Rydberg blockade on a king's graph with vacancies (20 atoms), at detuning Δ = 1

20 atoms sit on a square grid of spacing 1 (dots are empty):
  .  1  2  3  4
  5  .  6  7  8
  9  . 10  . 11
 12 13 14 15 16
  . 17 18 19 20
A radius of 1.6 blockades 44 pairs. No such pair may be doubly excited. In units of half the Rabi frequency, H = −Σ σˣᵢ − Δk on the allowed configurations, where k counts excited atoms and Δ = 1. Bound the lowest energy E₀.

Bounds, including those on Hψ/ψ, ⟨k⟩ and the cliques' levels, are rounded outwards (lower ones down, upper ones up). Widths come from the printed bounds.

Keeping the blockade only inside the cliques {1,2,6}, {3,4,7,8}, {5,9}, {10}, {11}, {12}, {13,14,17,18}, {15,16,19,20} enlarges the space, which can only lower the energy. Each clique is then a superatom whose drive grows as √size, with lowest level −(1 + √(1 + 4×4))/2 > −2.562, −(1 + √(1 + 4×3))/2 > −2.303, −(1 + √(1 + 4×2))/2 = −2 and −(1 + √(1 + 4×1))/2 > −1.619, so E₀ ≥ −3×2.562 − 2.303 − 2 − 3×1.619 = −16.846.

Off-diagonal elements are ≤ 0, so E₀ ≥ min Hψ/ψ for any ψ > 0 (Barta). The N(k) configurations with k excitations leave at most F(k) atoms free to be excited. Take ψ = 0.86ᵏ. Then Hψ/ψ (last column) is lowest for an excited set that leaves the most free:
k | N | such a set | its free atoms | F | −k/0.86 − k − 0.86F ≥
0 | 1 | {} | {1…20} | 20 | −17.2
1 | 20 | {5} | {2,3,4,6,7,8,10…20} | 17 | −16.79
2 | 146 | {5,12} | {2,3,4,6,7,8,10,11,14,15,16,18,19,20} | 14 | −16.37
3 | 488 | {2,4,5} | {10…20} | 11 | −15.95
4 | 777 | {2,4,5,11} | {10,12,13,14,17,18,19,20} | 8 | −15.54
5 | 577 | {2,4,5,11,20} | {10,12,13,14,17,18} | 6 | −15.98
6 | 199 | {2,4,5,10,11,12} | {18,19,20} | 3 | −15.56
7 | 29 | {2,4,5,10,11,12,18} | {20} | 1 | −16
8 | 1 | {2,4,5,10,11,12,18,20} | {} | 0 | −17.31
So this ψ gives E₀ ≥ −17.31. From above, ψ = 0.85ᵏ weights the rows by N×0.7225ᵏ ≈ 1, 14.5, 76.2, 184, 212, 114, 28.3, 2.98, 0.0743. The unrounded weights give ⟨k⟩ ≥ 3.676, so E₀ ≤ −(1 + 2/0.85)⟨k⟩ ≤ −12.32.

Now let ψ be any function of k. Barta gives E₀ ≥ −15.81 if every ratio r(k) = ψ(k+1)/ψ(k) has F(k)r(k) ≤ 15.81 − k − k/r(k−1). Rounding each down:
  r(0) = 15.81/20 → 0.7905
  r(1) = (15.81 − 1 − 1/0.7905)/17 → 0.7967
  r(2) = (15.81 − 2 − 2/0.7967)/14 → 0.8071
  r(3) = (15.81 − 3 − 3/0.8071)/11 → 0.8266
  r(4) = (15.81 − 4 − 4/0.8266)/8 → 0.8713
  r(5) = (15.81 − 5 − 5/0.8713)/6 → 0.8452
  r(6) = (15.81 − 6 − 6/0.8452)/3 → 0.9036
  r(7) = (15.81 − 7 − 7/0.9036)/1 → 1.0632
and finally 15.81 − 8 − 8/1.0632 ≈ 0.29 ≥ 0. This is a tridiagonal eigenproblem with squared off-diagonals (k+1)F(k) = 20, 34, 42, 44, 40, 36, 21, 8. Rayleigh's upper bound replaces F(k) by its mean (k+1)N(k+1)/N(k), giving 20, 2²×146/20 ≈ 29.2, 3²×488/146 ≈ 30.1, 4²×777/488 ≈ 25.5, 5²×577/777 ≈ 18.6, 6²×199/577 ≈ 12.4, 7²×29/199 ≈ 7.14, 8²×1/29 ≈ 2.21.

Barta's and Rayleigh's bounds, each optimized separately, with parameters counted after symmetry and widths relative to the 5.4312 that driving provably gains below −8:
  ψ(k), from the two tridiagonal eigenvalues (8 parameters): [−15.8069, −12.4435], 62%
  a factor per excited atom (20 parameters, 0.1 s): [−15.4214, −13.3786], 38%
  × a function of k (27 parameters, 0.1 s): [−14.5580, −13.3900], 22%
  × a factor per free atom (45 parameters, 1 s): [−13.6871, −13.4247], 4.8%
  × pair factors at distance 2 in the blockade graph (87 parameters, 6 s): [−13.5941, −13.4262], 3.1%
  eigenvector (all 2238 configurations): [−13.4313, −13.4312]

Elsewhere ψ(k) gives [−4.31, −3.97] at Δ = −4, [−11.68, −9.33] at Δ = 0, [−21.08, −17.63] at Δ = 2 and [−160.41, −160.11] at Δ = 20. For large Δ the ends approach −8Δ − 8/Δ and −8Δ − 2.21/Δ.